Temple and Lehmann bounds for a donor with a Gaussian central cell in the s wave

In the continuum in three dimensions, H = −½∇² + V(r) in atomic units, with V(r) = −1/r − 2e^(−0.25r²). Bound the lowest level E with ℓ = 0, using N-term polynomials in r times r e^(−1.5r) or in r² times r e^(−0.7r²) as reduced radial functions. Errors are relative to the binding energy.

Bounds are rounded outwards (lower ones down, upper ones up), and Temple's parameter ρ is rounded down. Errors and the gap come from the printed numbers.

Temple's bound, E ≥ ⟨H⟩ − σ²/(ρ − ⟨H⟩) with σ² = ⟨H²⟩ − ⟨H⟩², follows from (H − E)(H − ρ) ≥ 0. It needs a ρ above ⟨H⟩ and no higher than the rest of this sector's spectrum. Interval arithmetic shows V ≥ −0.001 − 2.715/r. That Coulomb potential, a constant plus ½[−b/r] with b = 5.43, adds ½[−b²/(2n + 2)²] to that constant for n nodes. It therefore has its second level at −0.001 + ½[−(5.43/4)²] ≈ −0.9224, so take ρ = −0.93. For reference, node counting gives −1.92548246 < E < −1.92548245. The tables give the N-term Ritz upper bound, that state's variance and Temple bound, and Lehmann's lower bound. Brackets give errors from the middle of the node count's interval.

For u = r e^(−1.5r), Hu/u = 0.5/r − 1.125 − 2e^(−0.25r²). ⟨1/r⟩ = 3/2 = 1.5 and ⟨e^(−0.25r²)⟩ ≈ 0.760167, so ⟨H⟩ ≈ −1.89533. The square is 0.25/r² − 1.125/r + 1.265625 − 2e^(−0.25r²)/r + 4.5e^(−0.25r²) + 4e^(−0.5r²), so ⟨H²⟩ ≈ 1.12500 − 1.68750 + 1.26563 − 2.60205 + 3.42075 + 2.47876 ≈ 4.0006 and σ² ≈ 0.4083. Temple subtracts 0.4083/0.9653 ≈ 0.4230.
With u normalized and ru added, the matrices of 1, H and H² are S ≈ [[1, 1], [1, 1.33333]], H ≈ [[−1.89533, −1.91121], [−1.91121, −1.90472]] and G ≈ [[4.00058, 2.96228], [2.96228, 4.80084]]. From the unrounded entries, Ritz's equation is λ² + 1.82822λ − 0.127957 ≈ 0. Lehmann's bound, the best Temple bound in the span, is the root below ρ of det(G − ρH − λ(H − ρS)), here λ² − 6.49901λ − 16.7418 ≈ 0.
N | Ritz | its σ² | its Temple bound | Lehmann
1 | −1.895 (1.6%) | 0.408 | −2.32 (20%) | −2.32 (20%)
2 | −1.895 (1.6%) | 0.357 | −2.27 (18%) | −1.976 (2.6%)
3 | −1.9218 (0.19%) | 0.0157 | −1.938 (0.65%) | −1.9322 (0.35%)
4 | −1.92505 (0.022%) | 0.0221 | −1.948 (1.2%) | −1.9310 (0.29%)
6 | −1.92537 (0.0058%) | 0.00224 | −1.9277 (0.12%) | −1.92584 (0.019%)
8 | −1.9254779 (0.00024%) | 0.000531 | −1.92602 (0.028%) | −1.925568 (0.0044%)
At N = 8 (1.4 s), the Ritz state's innermost 1% of probability carries 86% of σ², and its outermost 1% carries 1%. The node count's ρ = −0.42 would take Lehmann's bound to −1.925520 (0.0019%).

For u = r e^(−0.7r²), Hu/u = −1/r + 2.1 − 0.98r² − 2e^(−0.25r²). ⟨1/r⟩ = 0.4√35/√π ≈ 1.335116, ⟨r²⟩ = 15/14 ≈ 1.071429 and ⟨e^(−0.25r²)⟩ = 56√231/1089 ≈ 0.7815669, so ⟨H⟩ ≈ −1.84825. The square is 1/r² − 4.2/r + 4.41 + 1.96r − 4.116r² + 0.9604r⁴ + 4e^(−0.25r²)/r − 8.4e^(−0.25r²) + 3.92r²e^(−0.25r²) + 4e^(−0.5r²), so ⟨H²⟩ ≈ 2.8000 − 5.6075 + 4.4100 + 1.8692 − 4.4100 + 1.8375 + 4.5313 − 6.5652 + 2.7852 + 2.5300 ≈ 4.1805 and σ² ≈ 0.7645. Temple subtracts 0.7645/0.9182 ≈ 0.8326.
Adding r²u gives S ≈ [[1, 1.07143], [1.07143, 1.91327]], H ≈ [[−1.84825, −1.99969], [−1.99969, −2.04223]] and G ≈ [[4.18054, 4.04959], [4.04959, 5.01426]]. From the unrounded entries, Ritz's equation is λ² + 1.69002λ − 0.292950 ≈ 0. Lehmann's is λ² + 1.15868λ − 3.75430 ≈ 0.
N | Ritz | its σ² | its Temple bound | Lehmann
1 | −1.848 (4.0%) | 0.765 | −2.69 (40%) | −2.69 (40%)
2 | −1.848 (4.0%) | 0.752 | −2.67 (39%) | −2.61 (36%)
3 | −1.897 (1.5%) | 0.642 | −2.57 (33%) | −2.41 (25%)
4 | −1.900 (1.3%) | 0.644 | −2.57 (33%) | −2.41 (25%)
6 | −1.911 (0.75%) | 0.592 | −2.52 (31%) | −2.35 (22%)
8 | −1.9158 (0.50%) | 0.553 | −2.48 (29%) | −2.32 (20%)
At N = 8 (80 ms), the Ritz state's innermost 1% of probability carries 83% of σ², and its outermost 1% carries 1%.

With ρ = −0.93, the tables give at best −1.925568 ≤ E ≤ −1.9254779, a gap of 0.0047%.